# Onsager's bound, improved by the squares of the random-phase approximation: 3 electrons in 4 orbitals of CrO(CH₃) with its C–H6 bond stretched to 1.40 Å

CrO(CH₃), bent to 120°, with its C–H6 bond stretched from 1.10 to 1.40 Å. We keep 3 electrons in 4 localized ROHF/def2-SVP orbitals of the doublet, and freeze the other 38. Filled in the mean field: 1 = σ(C–H6). Half filled: 2 = d(Cr). Empty: 3 = σ*(C–H6), 4 = d′(Cr). The exchange integrals (pq|pq) listed below are rounded up, to keep the repulsion positive.

H = Σ h_pq E_pq + ½ Σ (pq|rs) (E_pq E_rs − δ_qr E_ps), where E_pq = a†_p↑ a_q↑ + a†_p↓ a_q↓. It is defined by these rounded integrals, in units of 10 millihartree, with h_pq = h_qp and (pq|rs) = (qp|rs) = (rs|pq). Any others are zero.
h11 = −129, h22 = −95, h33 = −77, h44 = −89, h13 = −1, h34 = −1
(11|11) = 56, (11|22) = 21, (11|33) = 55, (11|44) = 20, (22|22) = 78, (22|33) = 21, (22|44) = 68, (33|33) = 58, (33|44) = 21, (44|44) = 70
(12|12) = 1, (13|13) = 16, (14|14) = 1, (23|23) = 1, (24|24) = 3
(11|12) = 1, (11|13) = −2, (11|14) = −1, (22|12) = −1, (22|13) = 3, (22|14) = 1, (22|23) = 1, (22|24) = 1, (33|12) = 1, (33|13) = 1, (33|14) = −1, (44|12) = −1, (44|13) = 3, (44|14) = 1, (44|24) = 1

Proved bounds are rounded outwards, the gaps between them come from the printed numbers, and a number after “at most” is rounded up. Means, estimates and other approximate numbers below are rounded one at a time, so a list of them can miss its exact total in the last digit, and one that shows as zero may just be small. The bounds and gains that are used to compare choices come from unrounded coefficients, so a proof with rounded ones can differ from them. Choices that are combined are tuned again together, so their gains do not simply add.

The aim is to bound the lowest energy E of 3 electrons from below, by writing H as nonnegative operators plus a one-electron operator. Write E12 for E_pq with p = 1 and q = 2, n1 = E11, T12 = E12 + E21 and |A|² = A†A.

## The repulsion as a sum of squares

Measure the densities from their mean-field values: δn1 = n1 − 2, δn2 = n2 − 1, δn3 = n3 and δn4 = n4. Let X_pq be δn_p for p = q and T_pq for p < q, and W = ½ Σ (pq|rs) X_pq X_rs, summed over p ≤ q and r ≤ s. Then H − W = Σ h_pq E_pq + J − S. Here J is the mean field's Hartree potential less its Hartree energy, and S = ½ Σ (pr|rq) E_pq is the self-interaction:
J = −193 + 133 n1 + 120 n2 + 131 n3 + 108 n4 + T12 − T13 − T14 + T23 + T24
S = 37 n1 + 41.5 n2 + 37.5 n3 + 37 n4 − 0.5 T13 + 0.5 T23 + T24

Completing the square in each X in turn (a Cholesky factorization) writes W as a sum of squares of Hermitian operators, whose weights are all positive: δn1 28, δn2 35, δn3 2.0, δn4 5.2, T12 0.48, T13 6.8, T14 0.47, T23 0.46, T24 1.5. Dropping W, as Onsager did, leaves
H ≥ −193 − 33 n1 − 16.5 n2 + 16.5 n3 − 18 n4 + T12 − 1.5 T13 − T14 + 0.5 T23 − T34
A one-electron operator is least when the lowest eigenvectors of its matrix are filled with two electrons each. Its eigenvalues, rounded down, are −33.18, −17.96, −16.45 and 16.57, so E ≥ −193 − 2·33.18 − 17.96 = −277.32. Here and below, weights and slacks are shown rounded, but the weights' signs and the bounds on the eigenvalues were checked in exact arithmetic.

## A trial state

H is small enough to diagonalize numerically, so we use the ground state and its energy to choose a short trial state, allowing up to seven configurations and 26 determinants in all. For an upper bound, mix these configurations, where |2↑00⟩ means a†_1↑ a†_1↓ a†_2↑ acting on the vacuum, and so on:
φ1 = |2↑00⟩
φ2 = |0↑20⟩
The determinant |2↑00⟩ has the energy −2·129 − 95 + 56 + 2·21 − 1 = −256. By the Slater–Condon rules, the lower triangle of ⟨φi|H + 256|φj⟩ is
φ1: 0
φ2: 16, 106
Take ψ = 20 φ1 − 3 φ2. Then ⟨ψ|H + 256|ψ⟩ = −966 and ⟨ψ|ψ⟩ = 409, so E ≤ −256 − 966/409 ≤ −258.36.

## Where the slack is

Dropping W treats every X as if it could stay at zero. But in |2↑00⟩ a transition density T_ia, from an orbital i to an emptier orbital a, has ⟨T_ia²⟩ = n_i − n_a, so the loss should be near ½ Σ (n_i − n_a)(ia|ia) = 0.5·1 + 16 + 1 + 0.5·1 + 0.5·3 = 19.5. The bounds are in fact about 18.96 apart, of which ⟨W⟩ in ψ is 14.96, and 4.00 is the one-electron operator's mean in ψ above its minimum.

## Squares that nearly vanish on the ground state

The de-excitation E_ia gives zero on the mean-field state, so a square built around it wastes little. With a little T_ia added, w E_ia + c T_ia = (w + c) E_ia + c E_ai has the form of an annihilation operator of the random-phase approximation. For any C = Σ c_pq X_pq and w > 0,
|w E_ia + C|²/w = w E_ai E_ia + ½ (T_ia C + C T_ia) + C²/w + ½ [E_ai − E_ia, C].
The two middle terms come out of W. The commutator is a one-electron operator, by [E_pq, E_rs] = δ_qr E_ps − δ_ps E_rq. The first term has to be paid for by the gap between the two orbitals' levels, which are the coefficients of n_i and n_a in the bound on H above. The operator E_ai E_ia is at most 2, and vanishes if a is empty or i is full, so for any split w = u + v with u, v ≥ 0,
2u (2 − n_i) + 2v n_a − w E_ai E_ia ≥ 0.
Subtracting this from H raises level i by 2u and lowers level a by 2v. For an estimate take C = c T_ia alone. It uses up the term ½ K T_ia² of W, where K = (ia|ia), when c + c²/w = K/2, and its commutator c (n_a − n_i) then gains c for each electron that i has more than a. The levels meet when 2w + 2c reaches their gap Δ, which gives c = KΔ/(2K + 2Δ).

| excitation i → a | K | Δ | c | w | estimated gain |
| --- | --- | --- | --- | --- | --- |
| 1 → 2 | 1 | 16.5 | 0.5 | 7.8 | 0.5 |
| 1 → 3 | 16 | 49.5 | 6.05 | 18.7 | 12.1 |
| 1 → 4 | 1 | 15 | 0.47 | 7.0 | 0.9 |
| 2 → 3 | 1 | 33 | 0.5 | 16.0 | 0.5 |
| 2 → 4 | 3 | −1.5 | none | none | none |

Excitations that share an orbital have to share its distance from the Fermi level, so begin with the best set that share none, leaving out any that gains under a tenth as much as the largest. That is 1 → 3 alone, for an estimated gain of 12.1. Once T_ia² is used up, W can stay positive only if its other terms with T_ia go too. So each further X_pq enters C with about (ia|pq)/(1 + 2c/w), less whatever any other squares already take of that coupling. Since all the levels have to fit around one Fermi level, we take w and its split into u and v from a numerical optimization of every coefficient, and then tune them to suit this rule for C.

For 1 → 3 take u = 1.9 and v = 13:
7.6 − 3.8 n1 + 26 n3 − 14.9 E31E13 ≥ 0
|14.9 E13 + C13|²/14.9 ≥ 0, with C13 = 5.76 T13 − 1.1 δn1 + 1.7 δn2 + 0.6 δn3 + 1.7 δn4
½ [E31 − E13, C13] = −5.76 n1 + 5.76 n3 − 0.85 T13

Subtract all these nonnegative operators from H. An exact Cholesky factorization confirms that what remains of W is still a sum of squares. Its terms in the T_ia² are roughly
0.50 T12² + 0.013 T13² + 0.50 T14² + 0.50 T23² + 1.5 T24²
Dropping it leaves
H ≥ −200.6 − 23.44 n1 − 16.5 n2 − 15.26 n3 − 18 n4 + T12 − 0.65 T13 − T14 + 0.5 T23 − T34
Its eigenvalues, rounded down, are −23.85, −18.09, −16.48 and −14.81, so E ≥ −200.6 − 2·23.85 − 18.09 = −266.39.

The lower bound is at most 8.03 below the upper bound. Evaluating each nonnegative part in ψ shows where that slack lies.

| part | slack |
| --- | --- |
| the bound on E31E13 | 0.66 |
| the square for 1 → 3 | 0.95 |
| what remains of W | 3.66 |
| the one-electron part | 2.77 |
| rounding of the total and of the rows above | −0.01 |

## What to add next

- A square for another excitation takes its exchange integral out of W, but competes for the same gaps.
- The bound on E_ai E_ia is loose when both electrons have moved from i to a. Squares of pair operators can put that slack to use. A plain square leaves a loss of K − 2c = K²/(K + Δ), which is roughly twice the pair's true correlation energy, so they should win back about half of that.
- Any sum q of the δn is an integer, so q(q + 1) ≥ 0 and q(q − 1) ≥ 0. Subtracting a multiple of the first spends some of W to lower those orbitals' levels, and of the second to raise them, which can leave more room for u and v.
- A leftover term in T_ia lets the one-electron part mix i and a without paying any repulsion. Centring the squares on another density adds that density's potential, which can cancel the term.

With every coefficient optimized numerically, the inequalities used so far would give about −266.32. The table has a selection of candidates. The last column is how much each candidate would add to that, optimized in the same way (computed, not proved).

| candidate | evidence | gain |
| --- | --- | --- |
| a square for 1 → 2 | what remains of W's T12² term is 0.5 in ψ, and level 2 is now 6.9 above level 1 | 0.91 |
| a square for 1 → 4 | what remains of W's T14² term is 1.0 in ψ, and level 4 is now 5.4 above level 1 | 0.48 |
| a square for 2 → 3 | what remains of W's T23² term is 0.5 in ψ, and level 3 is now 1.2 above level 2 | 0.27 |
| a square for 2 → 4 | what remains of W's T24² term is 1.5 in ψ, and level 4 is now 1.5 below level 2 | 0.24 |
| pair squares for 1 → 3 | ½ K²/(K + Δ) ≈ 1.95 | 1.53 |
| a downward shift of levels 1 and 3 | now at −23.4 and −15.3 | 0.00 |
| a downward shift of level 2 | now at −16.5 | 1.82 |
| an upward shift of level 2 | now at −16.5 | 0.00 |
| an upward shift of level 4 | now at −18.0 | 1.80 |
| new centres | T14 has the coefficient −1.0, and level 4 is now 5.4 above level 1 | 1.96 |

Go through the best candidates in order of gain, keeping each that still adds enough to those already kept, up to three now and two more in a second and last round. What counts as enough is set afresh in each round, from its best gain and the distance to the upper bound. Take new centres, pair squares for 1 → 3 and a square for 1 → 2, for a bound of about −262.35. We also tried a downward shift of level 2 and an upward shift of level 4, each on top of the first, but the gains were only 0.29 and 0.28.

After that the others would add: a square for 1 → 4, 0.86; a square for 2 → 3, 0.22; a square for 2 → 4, 0.25; a downward shift of levels 1 and 3, 0.00; a downward shift of level 2, 0.25; an upward shift of level 2, 0.00; an upward shift of level 4, 0.24.

Take a square for 1 → 4 as well, for a bound of about −261.49.

## The improved proof

Start again from Onsager's form of H, with new weights and with operators D in place of the C. The weights are found as before, and the D follow the same rule as the C. With that rule and the rounding, the proof can fall short of the optimized bound.

With the pair operator P_p = a_p↓ a_p↑, the bound on E_ai E_ia still holds after subtracting 2u |P_i†|² + 2v |P_a|². Put in their place 2u |P_i† + t P_a†|² + 2v |P_a + t P_i|², which nearly vanish if −t is near the amplitude for moving the pair from i to a. Since 2 (P_a†P_i + P_i†P_a) = T_ia² − 2 E_ai E_ia + n_a − n_i, 2|P_i|² ≤ n_i and 2|P_a†|² ≤ 2 − n_a, that gives
2u (2 − n_i) + 2v n_a + ½ s (T_ia² + n_a − n_i) + u t² (2 − n_a) + v t² n_i − w E_ai E_ia ≥ 0,
where s = 2 (u + v) t and w = u + v + s. We round u t² and v t² up.

For 1 → 3 take u = 1.1, v = 13.2 and s = 5.3, so that t ≈ 0.19:
4.48 − 4.39 n1 + 29.01 n3 + 2.65 T13² − 19.6 E31E13 ≥ 0
|19.6 E13 + D13|²/19.6 ≥ 0, with D13 = 4.37 T13 − 1.4 δn1 + 2.1 δn2 + 0.7 δn3 + 2.1 δn4
½ [E31 − E13, D13] = −4.37 n1 + 4.37 n3 − 1.05 T13

For 1 → 2 take u = 1 and v = 0:
4 − 2 n1 − E21E12 ≥ 0
|E12 + D12|²/1 ≥ 0, with D12 = 0.36 T12 + 0.6 δn1 − 0.6 δn2 + 0.6 δn3 − 0.6 δn4
½ [E21 − E12, D12] = −0.36 n1 + 0.36 n2 + 0.6 T12

For 1 → 4 take u = 1.3 and v = 0:
5.2 − 2.6 n1 − 1.3 E41E14 ≥ 0
|1.3 E14 + D14|²/1.3 ≥ 0, with D14 = 0.38 T14 − 0.6 δn1 + 0.6 δn2 − 0.6 δn3 + 0.6 δn4
½ [E41 − E14, D14] = −0.38 n1 + 0.38 n4 − 0.6 T14

To recentre, replace each X by X − x in the D and in what remains of W, and each E_ia in its square by E_ia − x_ia/2. These squares stay nonnegative, and the commutators don't change. The x are tuned numerically along with the weights, and x_ia tends to have the opposite sign to the leftover coefficient of T_ia:
−0.06 for δn1, −0.16 for δn2, 0.06 for δn3, 0.16 for δn4, −0.16 for T12, 0.02 for T13, 0.06 for T14, −0.2 for T23, −0.02 for T24
The old squares minus the new ones is linear in the X, and joins the one-electron part. It is Σ (pq|rs) x_pq (X_rs − ½ x_rs) + ½ Σ (w − 2s) x_ia (T_ia − ½ x_ia). That comes to
2.24713 − 0.48 n1 − 1.54 n2 − 0.02 n3 + 0.64 n4 − 0.24 T12 + 0.59 T13 + 0.099 T14 − 0.36 T23 − 0.06 T24

Subtract all these nonnegative operators from H. An exact Cholesky factorization confirms that what remains of W is still a sum of squares. Its terms in the T_ia² are roughly
0.010 T12² + 0.0057 T13² + 0.0089 T14² + 0.50 T23² + 1.5 T24²
Dropping it leaves
H ≥ −204.43287 − 19.38 n1 − 18.4 n2 − 16.9 n3 − 17.74 n4 + 0.16 T12 + 0.14 T13 − 0.301 T14 + 0.14 T23 − 0.06 T24 − T34
Its eigenvalues, rounded down, are −19.46, −18.4, −18.38 and −16.2, so E ≥ −204.43287 − 2·19.46 − 18.4 = −261.75287.

The lower bound is at most 3.40 below the upper bound. Evaluating each nonnegative part in ψ shows where that slack lies.

| part | slack |
| --- | --- |
| the bound on E31E13 | 0.05 |
| the square for 1 → 3 | 0.08 |
| the bound on E21E12 | 0.07 |
| the square for 1 → 2 | 0.19 |
| the bound on E41E14 | 0.11 |
| the square for 1 → 4 | 0.22 |
| what remains of W | 2.40 |
| the one-electron part | 0.27 |
| rounding of the total and of the rows above | 0.01 |

## Result

So, rounding outwards, −261.76 ≤ E ≤ −258.36 is proved for this Hamiltonian. The window is 3.40 wide (about 34 millihartree), against the 2.36 by which the upper bound lies below the mean-field determinant. Diagonalizing in floating point gives E ≈ −258.37, which isn't part of the proof.

# The same method for 3 electrons in 4 orbitals of CrO(CH₃) with its C–H6 bond stretched to 2.30 Å

CrO(CH₃), bent to 120°, with its C–H6 bond stretched from 1.10 to 2.30 Å. We keep 3 electrons in 4 localized ROHF/def2-SVP orbitals of the doublet, and freeze the other 38. Filled in the mean field: 1 = σ(C–H6). Half filled: 2 = d(Cr). Empty: 3 = σ*(C–H6), 4 = d′(Cr). The exchange integrals (pq|pq) listed below are rounded up, to keep the repulsion positive.

H = Σ h_pq E_pq + ½ Σ (pq|rs) (E_pq E_rs − δ_qr E_ps), where E_pq = a†_p↑ a_q↑ + a†_p↓ a_q↓. It is defined by these rounded integrals, in units of 10 millihartree, with h_pq = h_qp and (pq|rs) = (qp|rs) = (rs|pq). Any others are zero.
h11 = −93, h22 = −93, h33 = −76, h44 = −87, h12 = 1, h13 = 1, h14 = −1, h34 = −1
(11|11) = 41, (11|22) = 19, (11|33) = 40, (11|44) = 18, (22|22) = 78, (22|33) = 21, (22|44) = 68, (33|33) = 49, (33|44) = 20, (44|44) = 69
(12|12) = 1, (13|13) = 15, (14|14) = 1, (23|23) = 1, (24|24) = 3, (34|34) = 1
(11|12) = 1, (11|13) = −5, (11|14) = −1, (22|12) = −1, (22|13) = 4, (22|14) = 2, (22|23) = 1, (22|24) = 1, (33|13) = 4, (33|14) = −1, (44|12) = −1, (44|13) = 4, (44|14) = 2, (44|23) = 1, (44|24) = 1, (44|34) = −1
(13|34) = −1

The aim is to bound the lowest energy E of 3 electrons from below, by writing H as nonnegative operators plus a one-electron operator.

## The repulsion as a sum of squares

Measure the densities from their mean-field values: δn1 = n1 − 2, δn2 = n2 − 1, δn3 = n3 and δn4 = n4. Then H − W = Σ h_pq E_pq + J − S.
J = −159 + 101 n1 + 116 n2 + 101 n3 + 104 n4 + T12 − 6 T13 + T23 + T24
S = 29 n1 + 41.5 n2 + 33 n3 + 37 n4 − 0.5 T13 + 0.5 T23 + T24 − 0.5 T34

Completing the square in each X in turn (a Cholesky factorization) writes W as a sum of squares of Hermitian operators, whose weights are all positive: δn1 21, δn2 35, δn3 4.9, δn4 4.8, T12 0.43, T13 2.4, T14 0.42, T23 0.49, T24 1.5, T34 0.36. Dropping W, as Onsager did, leaves
H ≥ −159 − 21 n1 − 18.5 n2 − 8 n3 − 20 n4 + 2 T12 − 4.5 T13 − T14 + 0.5 T23 − 0.5 T34
Its eigenvalues, rounded down, are −23.58, −19.8, −17.54 and −6.6, so E ≥ −159 − 2·23.58 − 19.8 = −225.96.

## A trial state

H is small enough to diagonalize numerically, so we use the ground state and its energy to choose a short trial state, allowing up to seven configurations and 26 determinants in all. For an upper bound, mix these configurations, where |2↑00⟩ means a†_1↑ a†_1↓ a†_2↑ acting on the vacuum, and so on:
φ1 = |2↑00⟩
φ2 = |0↑20⟩
φ3 = |↑↑↓0⟩ − |↓↑↑0⟩
The determinant |2↑00⟩ has the energy −2·93 − 93 + 41 + 2·19 − 1 = −201. By the Slater–Condon rules, the lower triangle of ⟨φi|H + 201|φj⟩ is
φ1: 0
φ2: 15, 46
φ3: 0, −18, 66
Take ψ = 50 φ1 − 16 φ2 − 4 φ3. Then ⟨ψ|H + 201|ψ⟩ = −13472 and ⟨ψ|ψ⟩ = 2788, so E ≤ −201 − 13472/2788 ≤ −205.83.

## Where the slack is

Dropping W treats every X as if it could stay at zero. But in |2↑00⟩ a transition density T_ia, from an orbital i to an emptier orbital a, has ⟨T_ia²⟩ = n_i − n_a, so the loss should be near ½ Σ (n_i − n_a)(ia|ia) = 0.5·1 + 15 + 1 + 0.5·1 + 0.5·3 = 18.5. The bounds are in fact about 20.13 apart, of which ⟨W⟩ in ψ is 12.01, and 8.12 is the one-electron operator's mean in ψ above its minimum.

## Squares that nearly vanish on the ground state

| excitation i → a | K | Δ | c | w | estimated gain |
| --- | --- | --- | --- | --- | --- |
| 1 → 2 | 1 | 2.5 | 0.4 | 0.9 | 0.4 |
| 1 → 3 | 15 | 13 | 3.5 | 3.0 | 7.0 |
| 1 → 4 | 1 | 1 | 0.25 | 0.3 | 0.5 |
| 2 → 3 | 1 | 10.5 | 0.5 | 4.8 | 0.5 |
| 2 → 4 | 3 | −1.5 | none | none | none |

Excitations that share an orbital have to share its distance from the Fermi level, so begin with the best set that share none, leaving out any that gains under a tenth as much as the largest. That is 1 → 3 alone, for an estimated gain of 7.0. Once T_ia² is used up, W can stay positive only if its other terms with T_ia go too. So each further X_pq enters C with about (ia|pq)/(1 + 2c/w), less whatever any other squares already take of that coupling.

For 1 → 3 take u = 0 and v = 2:
4 n3 − 2 E31E13 ≥ 0
|2 E13 + C13|²/2 ≥ 0, with C13 = 2.98 T13 − 1.3 δn1 + δn2 + δn3 + δn4 − 0.3 T34
½ [E31 − E13, C13] = −2.98 n1 + 2.98 n3 − 1.15 T13 + 0.15 T14

Subtract all these nonnegative operators from H. An exact Cholesky factorization confirms that what remains of W is still a sum of squares. Its terms in the T_ia² are roughly
0.50 T12² + 0.080 T13² + 0.50 T14² + 0.50 T23² + 1.5 T24²
Dropping it leaves
H ≥ −159 − 18.02 n1 − 18.5 n2 − 14.98 n3 − 20 n4 + 2 T12 − 3.35 T13 − 1.15 T14 + 0.5 T23 − 0.5 T34
Its eigenvalues, rounded down, are −22.04, −19.62, −17.12 and −12.73, so E ≥ −159 − 2·22.04 − 19.62 = −222.7.

The lower bound is at most 16.87 below the upper bound.

| part | slack |
| --- | --- |
| the bound on E31E13 | 0.37 |
| the square for 1 → 3 | 2.95 |
| what remains of W | 4.45 |
| the one-electron part | 9.10 |

## What to add next

With every coefficient optimized numerically, the inequalities used so far would give about −222.39. The table has a selection of candidates. The last column is how much each candidate would add to that, optimized in the same way (computed, not proved).

| candidate | evidence | gain |
| --- | --- | --- |
| a square for 1 → 2 | what remains of W's T12² term is 0.5 in ψ, and level 2 is now 0.5 below level 1 | 1.80 |
| a square for 1 → 4 | what remains of W's T14² term is 0.9 in ψ, and level 4 is now 2.0 below level 1 | 0.47 |
| a square for 2 → 3 | what remains of W's T23² term is 0.5 in ψ, and level 3 is now 3.5 above level 2 | 1.30 |
| a square for 2 → 4 | what remains of W's T24² term is 1.5 in ψ, and level 4 is now 1.5 below level 2 | 0.11 |
| pair squares for 1 → 3 | ½ K²/(K + Δ) ≈ 4.02 | 1.03 |
| a downward shift of levels 1 and 3 | now at −18.0 and −15.0 | 2.23 |
| a downward shift of level 2 | now at −18.5 | 0.35 |
| an upward shift of level 2 | now at −18.5 | 0.00 |
| an upward shift of level 4 | now at −20.0 | 2.87 |
| new centres | T13 has the coefficient −3.4, and level 3 is now 3.0 above level 1 | 8.10 |

Take new centres, for a bound of about −214.29. We also tried an upward shift of level 4, a downward shift of levels 1 and 3 and a square for 1 → 2, each on top of that, but the gains were only 0.44, 0.00 and 1.11.

After that the others would add: a square for 1 → 2, 1.11; a square for 1 → 4, 0.68; a square for 2 → 3, 0.11; a square for 2 → 4, 0.17; pair squares for 1 → 3, 1.30; a downward shift of levels 1 and 3, 0.00; a downward shift of level 2, 0.39; an upward shift of level 2, 0.00; an upward shift of level 4, 0.44.

Take pair squares for 1 → 3 and a square for 1 → 2 as well, for a bound of about −211.90.

## The improved proof

Start again from Onsager's form of H, with new weights and with operators D in place of the C.

For 1 → 3 take u = 0, v = 2.5 and s = 2.4, so that t ≈ 0.48:
−0.62 n1 + 6.2 n3 + 1.2 T13² − 4.9 E31E13 ≥ 0
|4.9 E13 + D13|²/4.9 ≥ 0, with D13 = 3.62 T13 − 2 δn1 + 1.6 δn2 + 1.6 δn3 + 1.6 δn4 − 0.4 T34
½ [E31 − E13, D13] = −3.62 n1 + 3.62 n3 − 1.8 T13 + 0.2 T14

For 1 → 2 take u = 0.7 and v = 0:
2.8 − 1.4 n1 − 0.7 E21E12 ≥ 0
|0.7 E12 + D12|²/0.7 ≥ 0, with D12 = 0.33 T12 + 0.5 δn1 − 0.5 δn2 − 0.5 δn4
½ [E21 − E12, D12] = −0.33 n1 + 0.33 n2 + 0.5 T12

To recentre, replace each X by X − x in the D and in what remains of W, and each E_ia in its square by E_ia − x_ia/2. The x are tuned numerically along with the weights, and x_ia tends to have the opposite sign to the leftover coefficient of T_ia:
−0.32 for δn1, −0.2 for δn2, 0.28 for δn3, 0.22 for δn4, −0.66 for T12, 0.02 for T13, 0.82 for T14, −0.42 for T23, −0.04 for T24, 0.32 for T34
The old squares minus the new ones is linear in the X, and joins the one-electron part. It is Σ (pq|rs) x_pq (X_rs − ½ x_rs) + ½ Σ (w − 2s) x_ia (T_ia − ½ x_ia). That comes to
3.88636 − 3.34 n1 + 1.08 n2 + 0.38 n3 + 3.02 n4 − 1.231 T12 + 2.781 T13 + 0.9 T14 − 0.4 T23 − 0.1 T24 + 0.08 T34

Subtract all these nonnegative operators from H. An exact Cholesky factorization confirms that what remains of W is still a sum of squares. Its terms in the T_ia² are roughly
0.014 T12² + 0.0056 T13² + 0.50 T14² + 0.50 T23² + 1.5 T24²
Dropping it leaves
H ≥ −157.91364 − 18.37 n1 − 17.75 n2 − 17.44 n3 − 16.98 n4 + 0.269 T12 + 0.081 T13 − 0.3 T14 + 0.1 T23 − 0.1 T24 − 0.42 T34
Its eigenvalues, rounded down, are −18.52, −17.71, −17.68 and −16.65, so E ≥ −157.91364 − 2·18.52 − 17.71 = −212.66364.

The lower bound is at most 6.84 below the upper bound.

| part | slack |
| --- | --- |
| the bound on E31E13 | 0.13 |
| the square for 1 → 3 | 0.80 |
| the bound on E21E12 | 0.20 |
| the square for 1 → 2 | 0.80 |
| what remains of W | 4.45 |
| the one-electron part | 0.46 |

## Result

So, rounding outwards, −212.67 ≤ E ≤ −205.83 is proved for this Hamiltonian. The window is 6.84 wide (about 68 millihartree), against the 4.83 by which the upper bound lies below the mean-field determinant. Diagonalizing in floating point gives E ≈ −205.87, which isn't part of the proof.